Weighted Anderson clusters for the spin-½ Heisenberg two-leg ladder with four-spin exchange

Each cell n ∈ ℤ has spins aₙ and bₙ of length ½ (ħ = 1), and

H = Σₙ [aₙ·aₙ₊₁ + bₙ·bₙ₊₁ + aₙ·bₙ + 2 (aₙ·aₙ₊₁)(bₙ·bₙ₊₁)].

Bound the ground-state energy per cell, e, by sharing each coupling among its copies in a finite cluster, equally and then optimally.

Gaps come from the printed, rounded bounds.

If the translates of K add up to H, then e is at least K's lowest level. All bounds are verified and rounded outwards. On the consecutive sites a₁, b₁, a₂, b₂ (written a₁…b₂), equal shares give

K = a₁·a₂ + b₁·b₂ + (1/2) (a₁·b₁ + a₂·b₂) + 2 (a₁·a₂)(b₁·b₂).

For total spin 1, with a₁ + b₁ and a₁ + b₁ + a₂ of lengths (0, ½), (1, ½) or (1, 3/2), the matrix is [[−3/8, −√3/4, √6/4], [−√3/4, −13/24, −√2/12], [√6/4, −√2/12, −11/24]]. The sectors of K begin at −0.625 for total spin 0 (2 multiplets), −1.125 for 1 (3) and 0.875 for 2 (1). So e ≥ −1.125.

On a₁…b₃, equal shares give

K = (1/2) (a₁·a₂ + a₂·a₃ + b₁·b₂ + b₂·b₃) + (1/3) (a₁·b₁ + a₂·b₂ + a₃·b₃) + (a₁·a₂)(b₁·b₂) + (a₂·a₃)(b₂·b₃).

The sectors of K begin at −0.847 for total spin 0 (5 multiplets), −0.987 for 1 (9), −7/12 for 2 (5) and 0.875 for 3 (1). So e ≥ −0.987.

The lowest multiplet has ⟨a₁·b₁⟩ = −0.52, ⟨a₂·b₂⟩ = −0.15 and ⟨a₃·b₃⟩ = −0.52. To first order, moving part of a positive coupling to a copy with a higher mean raises the level. Optimizing and rounding gives

K = 0.5 a₁·a₂ + 0.5 a₂·a₃ + 0.5 b₁·b₂ + 0.5 b₂·b₃ + 0.29 a₁·b₁ + 0.42 a₂·b₂ + 0.29 a₃·b₃ + (a₁·a₂)(b₁·b₂) + (a₂·a₃)(b₂·b₃).

The sectors of K begin at −0.858 for total spin 0, −0.962 for 1, −0.630 for 2 and 0.875 for 3. So e ≥ −0.962.

Matrix-product states of bond dimension χ give e ≤ −0.752 (χ = 2), −0.90099 (χ = 4), −0.907 (χ = 8) and −0.909 (χ = 16 to 48). For 13 of the 21 clusters tried, picked by their results, the table has the lower bound with equal shares, that level's total spin, and the bound with optimized shares. A gap is the distance to −0.909 as a fraction of |e| ≈ 0.909.

cluster | spins | states | equal shares | total spin | gap | optimized | gap | time
a₁…b₂ | 4 | 16 | −1.125 | 1 | 24% | −1.125 | 24% | 0.01 s
a₁…a₃ | 5 | 32 | −1.369 | ½ | 51% | −1.125 | 24% | 0.02 s
a₁…b₃ | 6 | 64 | −0.987 | 1 | 8.6% | −0.962 | 5.8% | 0.02 s
a₁…a₄ | 7 | 128 | −1.114 | ½ | 23% | −0.962 | 5.8% | 0.02 s
a₁…b₄ | 8 | 256 | −0.999 | 1 | 9.9% | −0.954 | 5.0% | 0.2 s
a₁…a₅ | 9 | 512 | −1.063 | ½ | 17% | −0.951 | 4.6% | 0.3 s
a₁…b₅ | 10 | 1024 | −0.962 | 0 | 5.8% | −0.934 | 2.8% | 0.7 s
a₁…a₆ | 11 | 2048 | −1.025 | ½ | 13% | −0.934 | 2.8% | 1 s
b₁…b₆ | 11 | 2048 | −1.025 | ½ | 13% | −0.934 | 2.8% | 0.9 s
a₁…b₆ | 12 | 4096 | −0.968 | 0 | 6.5% | −0.931 | 2.4% | 6 s
a₁…a₇ | 13 | 8192 | −1.005 | ½ | 11% | −0.930 | 2.3% | 8 s
a₁…b₇ | 14 | 16384 | −0.950 | 0 | 4.5% | −0.920 | 1.2% | 12 s
b₁…a₈ | 14 | 16384 | −1.019 | 1 | 12% | −0.928 | 2.1% | 11 s

So −0.920 ≤ e ≤ −0.909. The lower bound comes from the row a₁…b₇, by a separate certificate that is not printed. Optimized, a₁…b₅ already beats the −0.950 of 14 spins with equal shares. On b₁…b₆ optimizing gains 0.091. With the rest kept equal, reweighting aₙ·aₙ₊₁, bₙ·bₙ₊₁ and aₙ·bₙ alone recovers 92% of the unrounded gain; (aₙ·aₙ₊₁)(bₙ·bₙ₊₁) alone, 1% (separate gains need not add up).

On a₁…b₇, the rounded shares below, listed from left to right, prove e ≥ −0.923. This cluster's −0.920 in the table above uses the shares before rounding. At the optimum, some state of the lowest level gives all copies of a term one mean. The means are uncertified.

term | copies' means at equal shares | new shares | common mean at the optimum | trial state
aₙ·aₙ₊₁ | −0.24, −0.25, −0.25, −0.25, −0.25, −0.24 | 0.07, 0.18, 0.25, 0.25, 0.18, 0.07 | −0.266 | −0.287
bₙ·bₙ₊₁ | −0.24, −0.25, −0.25, −0.25, −0.25, −0.24 | 0.07, 0.17, 0.26, 0.25, 0.18, 0.07 | −0.266 | −0.287
aₙ·bₙ | −0.49, −0.18, −0.26, −0.20, −0.26, −0.18, −0.49 | 0.03, 0.12, 0.22, 0.26, 0.22, 0.12, 0.03 | −0.248 | −0.244
(aₙ·aₙ₊₁)(bₙ·bₙ₊₁) | −0.06, −0.10, −0.09, −0.09, −0.10, −0.06 | 0.16, 0.35, 0.49, 0.49, 0.35, 0.16 | −0.070 | −0.046

Periodic rings have the uncertified energies per cell −0.9299 for 6 cells (below [−0.920, −0.909]), −0.8908 for 7 (above) and −0.9095 for 8 (inside).

With coupling J on (aₙ·aₙ₊₁)(bₙ·bₙ₊₁), the cluster a₁…b₃ has these rounded best shares. The upper bounds use χ ≤ 16.

J | equal-share bound | shares of aₙ·aₙ₊₁ | bₙ·bₙ₊₁ | aₙ·bₙ | (aₙ·aₙ₊₁)(bₙ·bₙ₊₁) | e ≥ | e ≤
0.5 | −1.183 | 0.5, 0.5 | 0.5, 0.5 | 0.1, 0.8, 0.1 | 0.25, 0.25 | −1.138 | −1.038
1 | −1.048 | 0.5, 0.5 | 0.5, 0.5 | 0.2, 0.6, 0.2 | 0.5, 0.5 | −1.030 | −0.948
3 | −55/48 | 0.5, 0.5 | 0.5, 0.5 | 1/3, 1/3, 1/3 | 1.5, 1.5 | −55/48 | −0.999
4 | −4/3 | 0.5, 0.5 | 0.5, 0.5 | 1/3, 1/3, 1/3 | 2, 2 | −4/3 | −1.130